Weighted clusters for the spin-3/2 Heisenberg model on the bilayer triangular lattice, J = (0.6, 1)

Spins 3/2 sit on the infinite bilayer triangular lattice. Its 2D cell has two sites (A1, A2), and A1(1,0) is A1 shifted by (1,0) cells. Each cell's seven bonds form two symmetry classes:
class 1, J₁ = 0.6: A1–A1(1,0), A1–A1(0,1), A1–A1(1,−1), A2–A2(1,0), A2–A2(0,1), A2–A2(1,−1) (in a layer, making separate nets)
class 2, J₂ = 1: A1–A2 (rungs, making dimers)
H = Σ J Sᵢ·Sⱼ counts each bond once, with ħ = 1. Bound the ground-state energy per site, e.

Bounds are rounded outwards (lower ones down, upper ones up), and a tiny safety margin can shift even round values. Gaps and percentages come from the printed numbers.

Let c₁, c₂ be the means of ⟨S·S⟩ over each class. Then e = 1.8 c₁ + 0.5 c₂. Adding angular momenta shows c₂ ≥ −15/4 on a bond and 3c₁ ≥ −21/4 on a triangle (A1, A1(1,0), A1(0,1)). Multiplying by 0.5 and 0.6 and summing gives e ≥ −5.0250.

Any state bounds e from above. These repeat a unit along the given cell vectors, perhaps with commuting or disjoint gates on top, so that interval arithmetic can evaluate them on the infinite lattice.
optimized unit | repeated by | e ≤
six unentangled spins | (1,1) (1,−2) | −3.15 + 10⁻⁶
six spins with 21 commuting gates exp(−iθSᶻSᶻ), one a bond, in local axes | (1,1) (1,−2) | −3.4422
three 8-site clusters | (3,0) (2,−4) | −3.3844
three 8-site clusters joined by twelve 2-site gates | (3,0) (2,−4) | −3.4199

For Anderson's cluster bound, spread one cell's total couplings, 3.6 for c₁ and 1 for c₂, over the matching terms in a cluster, to make an operator W. Averaged over its symmetry copies, ⟨W⟩ = 2e in the ground state, so e ≥ λ/2 for its lowest eigenvalue λ. The weights can be tuned, and other terms added with weights that cancel over equivalent places, since neither changes that average. These are five of 15 clusters tried with tuned weights, each the best trade-off of bound and simplicity in its size range, except IV, picked as a weaker contrast:
I, a class-1 triangle with one of its twelve neighbours: A1, A1(1,0), A1(0,1), A2(1,0)
II, a class-1 bond with three of its ten neighbours: A1, A1(1,0), A2, A1(0,1), A1(1,−1)
III, a class-1 bond with four of its ten neighbours: A1, A1(1,0), A1(0,1), A1(1,−1), A2, A2(1,0)
IV, a class-1 triangle with three of its twelve neighbours: A1, A1(1,0), A1(0,1), A2, A2(1,0), A2(0,1)
V, A1 with its seven neighbours: A1, A2, A1(1,0), A1(−1,0), A1(0,1), A1(0,−1), A1(1,−1), A1(−1,1)

The table has certified lower bounds on e, with the number of free weights in brackets. The gap is from a row's best bound to the best trial state's energy, relative to that energy's magnitude, 3.4422.
cluster | sites | bonds by class | equal weights | tuned weights | added pair terms | added four-site terms | gap | seconds
I | 4 | 3+1 | −4.4890 | −4.3326 (1) | −4.2970 (2) | none free | 25% | 0.1
II | 5 | 5+1 | −4.7521 | −4.1114 (2) | −4.0231 (6) | −3.9874 (7) | 16% | 0.2
III | 6 | 6+2 | −4.5522 | −4.0113 (2) | −3.9860 (6) | −3.9351 (7) | 14% | 0.5
IV | 6 | 6+3 | −4.2516 | none free | none free | none free | 24% | <0.1
V | 8 | 12+1 | −4.4869 | −3.8075 (1) | −3.7863 (2) | not run | 10% | 7
On V, tuned weights close 65% of the gap from −4.4869 and added pair terms 2.0%. The 5 sites of II beat the 6 of IV by 0.2642.

Number the sites of V from 1 to 8. Each row's terms share its weight evenly.
for | terms | equal weight | mean in a ground state of that W | tuned weight
c₁ | 1–3, 1–4, 1–5, 1–6, 1–7, 1–8 | 1.8 | −0.220 | 2.57
c₁ | 3–5, 3–7, 4–6, 4–8, 5–8, 6–7 | 1.8 | −2.781 | 1.03
c₂ | 1–2 | 1 | −3.571 | 1
Equal weights let c₁ be −2.781 on 3–5 but −0.220 on the equivalent 1–3. Tuning gives these two terms the weights 0.17 and 0.43, and both means become −1.278 in a mixture of the tuned W's lowest states. For total Sᶻ = 3, 4, 5, 6, 7, W's lowest levels are −7.6156, −7.6156, −7.6156, −7.5130, −7.3055, and no other sector goes below the least of them. With these rounded weights, interval Cholesky factorization proves W ≥ −7.6157, so e ≥ −3.8079. The table's −3.8075 comes from a separate certificate, with the weights tuned to seven decimals.

That optimum still tells apart operators that the lattice makes equivalent. Added terms equalize the set below.
added terms | mean beforehand | weight
(S·S)² on 1–3, 1–4, 1–5, 1–6, 1–7, 1–8 | 5.130 | 0.12
(S·S)² on 3–5, 3–7, 4–6, 4–8, 5–8, 6–7 | 4.511 | −0.12
The three earlier weights are now 2.81, 0.79, 1. With this rounding, W ≥ −7.5737, so e ≥ −3.7869, a gain of 0.021. The table's −3.7863 comes from a separate certificate, with the weights tuned to seven decimals.

The best lower bound is the table's entry for V with added pair terms, whose certificate isn't printed. So −3.7863 ≤ e ≤ −3.4422, which is 0.2922 to 0.6363 below the unentangled state's −3.15.
uncertified mean | optimum of cluster V | best trial state | difference × coefficient in e
c₁ | −1.2760 | −1.1795 | 0.1737
c₂ | −2.9786 | −2.6383 | 0.1702
The last column adds up to 0.3439, which differs from cluster V's gap of 0.3441 owing to rounding.

Retuning cluster III, without added terms, at other values of J₁ gives these bounds, beside its uncertified means:
J₁ | e ≥ | c₁ | c₂
0 | −1.8751 | 0.00 | −3.75
0.2 | −2.4023 | −1.19 | −3.38
0.4 | −3.1732 | −1.35 | −3.09
0.8 | −4.8836 | −1.47 | −2.69
1 | −5.7765 | −1.50 | −2.55
1.4 | −7.5987 | −1.53 | −2.32
Used as a trial state at another J₁, the original ground state has energy e + (3c₁)(J₁ − 0.6), which can't be below that row's bound. Since e ≤ −3.4422, J₁ = 1.4 gives c₁ ≥ (−7.5987 + 3.4422)/2.4 ≥ −1.732 and J₁ = 0 gives c₁ ≤ (−1.8751 + 3.4422)/(−1.8) ≤ −0.870.